Casimir inequalities for a spin-½ Heisenberg strip with two sites, two hexagons and one octagon per cell

Each cell n ∈ ℤ has spins aₙ and bₙ of length ½ (ħ = 1), and

H = Σₙ [3 aₙ·bₙ + 2 (aₙ·bₙ₊₁ + bₙ·aₙ₊₂)].

Bound the ground-state energy per cell, e, in exact rationals by adding angular momenta.

Bounds and percentage ranges are rounded outwards (lower ends down, upper ends up). The gap and percentages come from the printed bounds.

Averaged over n, let x = ⟨aₙ·bₙ⟩, y = ⟨aₙ·bₙ₊₁⟩ and z = ⟨bₙ·aₙ₊₂⟩, so that e = 3x + 2y + 2z. A block here is two groups of spins, with one coupling inside each and one between them. The pairs in a group of total length A add up to [A(A + 1) − Σs(s + 1)]/2, and groups of lengths A ≥ B have a scalar product in [−B(A + 1), AB]. A block's lowest level is a linear inequality on the means, and a linear program combines these.

Single bonds give x ≥ −3/4, y ≥ −3/4 and z ≥ −3/4, so e ≥ −9/4 − 3/2 − 3/2 = −21/4 = −5.25.

Blocks of three spins:
- a₁·(b₁ + b₂) ≥ −½×(1 + 1), so x + y ≥ −1 (the last optimum had −3/2).
- b₁·(a₁ + a₃) ≥ −½×(1 + 1), so x + z ≥ −1 (was −3/2).
- b₂·(a₁ + a₄) ≥ −½×(1 + 1), so y + z ≥ −1 (was −3/2).
Then e = (3/2)(x + y) + (3/2)(x + z) + (1/2)(y + z) ≥ −3/2 − 3/2 − 1/2 = −7/2 = −3.5. An optimal point is x = −1/2, y = −1/2, z = −1/2.

Blocks of four spins:
- b₂·(a₁ + a₂ + a₄) ≥ −½×(3/2 + 1), so x + y + z ≥ −5/4 (was −3/2).
Then e = (x + y) + (x + y + z) + (x + z) ≥ −1 − 5/4 − 1 = −13/4 = −3.25. An optimal point is x = −3/4, y = −1/4, z = −1/4. Such blocks of five or six gain nothing in x, y and z alone.

All two-group blocks of up to six among seven consecutive spins (ordered a₁, b₁, a₂, …), with 9 unknowns, stay at −13/4.

From above, take products of blocks in which two groups at full length are coupled to their least total spin. The projection theorem gives the moments, and a bond between blocks has their product. Periods of 1, 2, 3 and 4 cells were searched.
- Single spins, repeated every cell: point a₁ up and b₁ down. Then x = −1/4, y = −1/4 and z = −1/4, so e ≤ −7/4 = −1.75.
- Pairs, repeated every cell: couple a₁ with b₁ to a singlet, so that ⟨a₁·b₁⟩ = −3/4. Then x = −3/4, y = 0 and z = 0, so e ≤ −9/4 = −2.25.
- Up to five spins: nothing lower was found.

Numerically, weighted clusters of 13 spins certify e ≥ −2.742 (1 s for the best cluster tried), and a matrix-product state of bond dimension 32 certifies e ≤ −2.683 (0.7 s). The gap between the rational bounds −13/4 and −9/4 is 1.00, about 37% of |e| ≈ 2.683. By the numerical bounds, the rational lower bound's own error is 50 to 57% of that gap.

The matrix-product state has x = −0.548, y = −0.279 and z = −0.241 (uncertified). Its excess over −13/4 is the sum of each inequality's slack times its multiplier:

inequality | slack | multiplier | product
x + y ≥ −1 | 0.173 | 1 | 0.173
x + y + z ≥ −5/4 | 0.182 | 1 | 0.182
x + z ≥ −1 | 0.211 | 1 | 0.211

These products, from the rounded means, add up to 0.566.

With coupling J on the y and z bonds, e = 3x + Jy + Jz. The inequalities above give:

J | optimal x, y, z | e ≥
0 to 3 | −3/4, −1/4, −1/4 | −9/4 − (1/2)J
3 to 12 | −1/4, −3/4, −1/4 | −3/4 − J